Frustrated array of π junctions on the breathing kagome lattice: moment bootstrap

On the infinite breathing kagome lattice (up and down triangles share corners), each site has a phase θ and an integer charge n = −i∂/∂θ. A site has 2 up bonds and 2 down bonds. With θ_ij = θ_i − θ_j,
H = ½ Σ n_i² + Σ_up cos θ_ij + ¼ Σ_down cos θ_ij.
Bound the ground-state energy per site, e.

Bounds and proved ranges are rounded outwards (lower ends down, upper ends up). Gaps come from the rounded bounds.

A first lower bound is an uncertainty relation. Let C + iS = −Σ_up exp i(θ − θ_j) − ¼ Σ_down exp i(θ − θ_j) around a site, so that C² + S² ≤ 25/4. For A = n − i(0.4)S, A†A ≥ 0 reads n² ≥ 0.4C − 0.16S². A site's energy is at least ½n² − ½C ≥ 0.08C² − 0.3C − 1/2, so e ≥ −25/32.

Trial states give the upper bounds −0.137 from a mean-field product with |⟨exp iθ⟩| = 0.73; −0.213 from a product of clusters of 3 sites.

The bootstrap works with the moments of a large periodic lattice's ground state, which stays a ground state when averaged over the space group, complex conjugation, the global phase and (θ, n) → (−θ, −n). Let 1 be a neighbour of site 0 across an up bond and 2 be a neighbour across a down bond, with a prime for another such neighbour, and average over the choices. Products are Weyl-ordered. Then
e = ½⟨n²⟩ + ⟨cos(θ₀ − θ₁)⟩ + ¼⟨cos(θ₀ − θ₂)⟩.
Minimizing this under constraints that the ground state obeys gives a lower bound. For any operators O, the matrix ⟨O†O′⟩ is positive (positivity), and ⟨[H, O]⟩ = 0 (stationarity). As no O can lower the energy, the matrix G(O, O′) = ½⟨O†[H, O′] + O′†[H, O]⟩ is positive too (stability). For example,
⟨[H, n₀ exp i(θ₀ − θ₁)]⟩ = 1/2 + ½⟨cos(θ₁ − θ₁′)⟩ + ¼⟨cos(θ₁ − θ₂)⟩ − ⟨n₀n₁ cos(θ₀ − θ₁)⟩ + ⟨n₀² cos(θ₀ − θ₁)⟩ − ½⟨cos(2θ₀ − 2θ₁)⟩ − ½⟨cos(2θ₀ − θ₁ − θ₁′)⟩ − ¼⟨cos(2θ₀ − θ₁ − θ₂)⟩ = 0
⟨[H, n₀ exp i(θ₀ − θ₂)]⟩ = 1/8 + ⟨cos(θ₁ − θ₂)⟩ + (1/8)⟨cos(θ₂ − θ₂′)⟩ − ⟨n₀n₂ cos(θ₀ − θ₂)⟩ + ⟨n₀² cos(θ₀ − θ₂)⟩ − (1/8)⟨cos(2θ₀ − 2θ₂)⟩ − ⟨cos(2θ₀ − θ₁ − θ₂)⟩ − (1/8)⟨cos(2θ₀ − θ₂ − θ₂′)⟩ = 0
G(n, n) = −⟨cos(θ₀ − θ₁)⟩ − ¼⟨cos(θ₀ − θ₂)⟩
G(exp(iθ), exp(iθ)) = 1/2
G(n exp(iθ), n exp(iθ)) = 1/8 + (3/2)⟨n²⟩ − ⟨cos(θ₀ − θ₁)⟩ − ¼⟨cos(θ₀ − θ₂)⟩
G(exp(iθ), n exp(iθ)) = 1/4 + ⟨n²⟩

The first rung is positivity for the operators 1, n₀, and n_j and exp ±iθ_0j for the 4 neighbours j of site 0. Later rungs add stationarity and stability, which grow with the moments in use, and these groups of operators (not counting any that the first rung has):
phases (27 operators): exp iθ within three steps
far (28 operators): n and exp iθ_ij on bonds with an end within one step
two-step (28 operators): exp iθ_ik for two-step paths ijk that contain site 0
doubles (44 operators): exp 2iθ_ij on bonds at site 0, and exp ±i(θ_ji + θ_jk) for paths ijk that contain site 0
kicks (26 operators): exp iθ_i times 1, n_i, n_j or exp iθ_ij on the same bonds
currents (16 operators): n_i exp ±iθ_ij there
Each dual certificate is checked in interval arithmetic. Its residual is controlled by a priori bounds from ⟨n²⟩ ≤ 2.6, which holds because e is at most the energy of n = 0.

Each row keeps the earlier constraints. Where there was a choice, the first column shows the gap that each candidate would leave, and the best was taken. Gaps to −0.213 are relative to the best trial state's gain over the state n = 0, which is 0.213.
gap if added | added | moments | largest matrix | e ≥ | gap | seconds (other candidates excluded)
– | first rung | 15 | 14 | −0.349 | 64% | 0.01
phases 64%, far 61%, two-step 53%, doubles 35%, kicks 39%, currents 39%, stationarity 64%, stability 64% | doubles | 201 | 58 | −0.288 | 35% | 0.1
phases 35%, far 30%, two-step 28%, kicks 31%, currents 25%, stationarity 35%, stability 35% | currents | 243 | 74 | −0.266 | 25% | 0.1
phases 25%, far 23%, two-step 21%, kicks 25%, stationarity 24%, stability 24% | two-step | 453 | 102 | −0.258 | 21% | 0.3
phases 21%, far 21%, kicks 21%, stationarity 21%, stability 21% | far | 610 | 126 | −0.257 | 21% | 0.6
phases 21%, kicks 21%, stationarity 21%, stability 21% | stationarity | 610 | 126 | −0.257 | 21% | 0.7
phases 21%, kicks 21%, stability 20% | stability | 1202 | 126 | −0.255 | 20% | 4
phases 20%, kicks 20% | phases | 1216 | 126 | −0.255 | 20% | 4
– | kicks | 1464 | 126 | −0.255 | 20% | 6
The last rung has 153 stationarity equations. Its gap is 23% without currents, 23% without doubles, 21% without two-step, 21% without stationarity, 21% without stability and still 20% without any one of far, phases or kicks.

Some optimal moments of the first and last rungs follow. They are uncertified, and quantities at an optimum use their unrounded values. Extremizing a moment on the last rung, with the energy held below the best trial state's, proves a range for it. A dash marks a first-rung moment that isn't in e, or a range that wasn't calculated.
moment | first rung | last rung | proved range
⟨n²⟩ | 0.21 | 0.24 | 0.15 to 0.41
⟨cos(θ₀ − θ₁)⟩ | −0.365 | −0.315 | −0.344 to −0.263
⟨cos(θ₀ − θ₂)⟩ | −0.35 | −0.25 | −0.32 to −0.03
⟨n₀n₁⟩ | – | −0.087 | –
⟨cos(2θ₀ − 2θ₁)⟩ | – | −0.018 | –
At the last optimum, G(exp(iθ), n exp(iθ))² ≤ G(exp(iθ), exp(iθ)) G(n exp(iθ), n exp(iθ)) reads 0.495² ≤ 0.500 × 0.869. In all, −0.255 ≤ e ≤ −0.213. Fitted to the last rung's moments, the operator A ≈ n₀ + 0.56i Σ_up sin θ_0j + 0.25i Σ_down sin θ_0j + 0.034i Σ_up sin 2θ_0j + 0.022i Σ_down sin 2θ_0j has ⟨A†A⟩ = 0.0046 before rounding, against 0.24 for its first term alone, so its square is a nearly tight constraint.

With doubles, currents, two-step, far and stationarity added, at other Josephson couplings:
factor | e ≥ | trial state's e | ⟨n²⟩
1/4 | −0.0268 | −0.0240 | 0.034 to 0.061
1/2 | −0.088 | −0.076 | 0.080 to 0.178
2 | −0.669 | −0.589 | 0.30 to 0.74
4 | −1.614 | −1.525 | 0.58 to 1.08